Barta bounds for the 2pπ level of FN¹⁵⁺ at R = 0.8

An electron in ℝ³ has H = −½Δ − 9/r_A − 7/r_B in atomic units, with A and B fixed 0.8 apart. With ξ = (r_A+r_B)/0.8 and η = (r_B−r_A)/0.8, 2pπ is ρe^(iφ)f(ξ)g(η), in cylindrical ρ and φ, where f has no node and g has no node. We enclose its energy E without any integral.

Bounds are rounded outwards (lower ones down, upper ones up). Gaps come from the printed bounds.

The atomic ψ = ρe^(iφ)exp(−(9/2)r_A) has Hψ/ψ = −81/8 − 7/r_B, which has no floor. With both cusps, ρe^(iφ)exp(−(9/2)r_A − (7/2)r_B) has Hψ/ψ = −65/4 − (63/4)cos θ, where AB subtends θ at the electron, so −32 ≤ E ≤ −1/2.

For E = −(25/8)p², 2r_Ar_B(H−E) acts on fg as the sum of
X = −(ξ²−1)∂² − 4ξ∂ + p²(ξ²−1) − 12.8ξ and Y = −(1−η²)∂² + 4η∂ + p²(1−η²) − 1.6η.
X's lowest eigenvalue α and Y's lowest β grow with p and cancel at 2pπ, so α + β ≥ 0 at some p proves E ≥ −(25/8)p². By Barta's inequality they lie within the ranges of Xf/f and Yg/g for positive trial functions.

From below, take p = 2.465, t = (ξ−1)/(ξ+1) in [0,1), and f = (ξ+1)^(0.6) e^(−2.465ξ)h(t). Then Xf/f has the term (4.93×2.6 − 12.8)ξ ≥ 0.018, and the rest is −4.158 − 0.96t − [t(1−t)²h″ + (2 − 10.66t − 1.2t²)h′]/h. Put h = exp(∫v dt) with v = 0.09. That makes the rest
−4.338 − 0.0087t + 0.1242t² − 0.0081t³,
whose turning and end values are −4.3380 at t = 0, −4.3382 at 0.04 and −4.2306 at 1. Adding the ξ term's 0.018, α ≥ −4.321.
Put g = exp(∫v dη) with v = 0.59 + 1.3η − 0.39η². Then Yg/g = 6.0762 − 1.6η − 6.0762η² − (1−η²)(1.6481 + 0.754η + 1.2298η² − 1.014η³ + 0.1521η⁴) + 4η(0.59 + 1.3η − 0.39η²)
= 4.4281 + 0.006η − 0.4579η² + 0.208η³ + 1.0777η⁴ − 1.014η⁵ + 0.1521η⁶,
whose turning and end values are 6.0000 at η = −1, 4.3770 at −0.42, 4.4281 at 0.01, 4.3792 at 0.56, 4.4041 at 0.93 and 4.4000 at 1. So β ≥ 4.377, α + β ≥ 0.056, and E ≥ −(25/8)(2.465)² ≥ −18.99. Here and below, coefficients are shown rounded, but each step and value uses the exact ones.

From above, take p = 2.44, and f = (ξ+1)^(0.62) e^(−2.44ξ)h(t). Then Xf/f has the term (4.88×2.62 − 12.8)ξ ≤ −0.0144, and the rest is −4.2656 − 1.0044t − [t(1−t)²h″ + (2 − 10.52t − 1.24t²)h′]/h. Put h = exp(∫v dt) with v = 0.09. That makes the rest
−4.4456 − 0.0657t + 0.1278t² − 0.0081t³,
whose turning and end values are −4.4456 at t = 0, −4.4542 at 0.26 and −4.3916 at 1. Adding the ξ term's −0.0144, α ≤ −4.406.
Put g = exp(∫v dη) with v = 0.7 + 1.1η − 0.3η². Then Yg/g = 5.9536 − 1.6η − 5.9536η² − (1−η²)(1.59 + 0.94η + 0.79η² − 0.66η³ + 0.09η⁴) + 4η(0.7 + 1.1η − 0.3η²)
= 4.3636 + 0.26η − 0.7536η² + 0.4η³ + 0.7η⁴ − 0.66η⁵ + 0.09η⁶,
whose turning and end values are 4.4000 at η = −1, 3.9644 at −0.71, 4.3900 at 0.23, 4.3783 at 0.58, 4.4000 at 0.994 and 4.4000 at 1. So β ≤ 4.401, α + β ≤ −0.005, and E ≤ −(25/8)(2.44)² ≤ −18.60.

At p = 2.465, α's floor −4.321 becomes −5.10 without the coefficient 0.09. At p = 2.465, β's floor 4.377 becomes 2.04 without the coefficient 0.59, −0.80 without the coefficient 1.3 and 4.10 without the coefficient −0.39. Without (ξ+1)^(0.6), Xf/f would fall like −2.94ξ and give no bound.

Tuning p and the polynomials in the two exponents, of the listed degrees in t and η, gives these bounds on E. It starts from a fit to the finite-difference results below. The slack is how far the floors lie under α and β at the true p.
degrees | lower | upper | gap/(−E) | slack under α, β | time
0, 0 | −38.6 | −16.2 | 119% | 0.8, 6 | 4 ms
0, 1 | −32.1 | −17.5 | 78% | 0.8, 4 | 40 ms
1, 2 | −19.22 | −18.42 | 4.3% | 0.001, 0.3 | 90 ms
1, 3 | −18.88 | −18.70 | 0.96% | 0.001, 0.04 | 70 ms
2, 4 | −18.865 | −18.771 | 0.50% | 8×10⁻⁵, 0.03 | 90 ms
3, 6 | −18.8220 | −18.8138 | 0.044% | <10⁻⁶, 0.003 | 0.1 s
4, 8 | −18.81781 | −18.81720 | 0.0032% | <10⁻⁶, 0.0002 | 0.1 s

Finite differences, uncertified, give E ≈ −18.8175 and α = −β ≈ −4.381. At degree 3, the best Yg/g touches its floor at −0.43 (weight 0.38), 0.60 (weight 0.59) and 1.00 (weight 0.03), the weights being the Lagrange multipliers of the search for the highest floor. As a distribution these have ⟨η⟩ = 0.22 and ⟨η²⟩ = 0.31, against the true 0.28 and 0.30.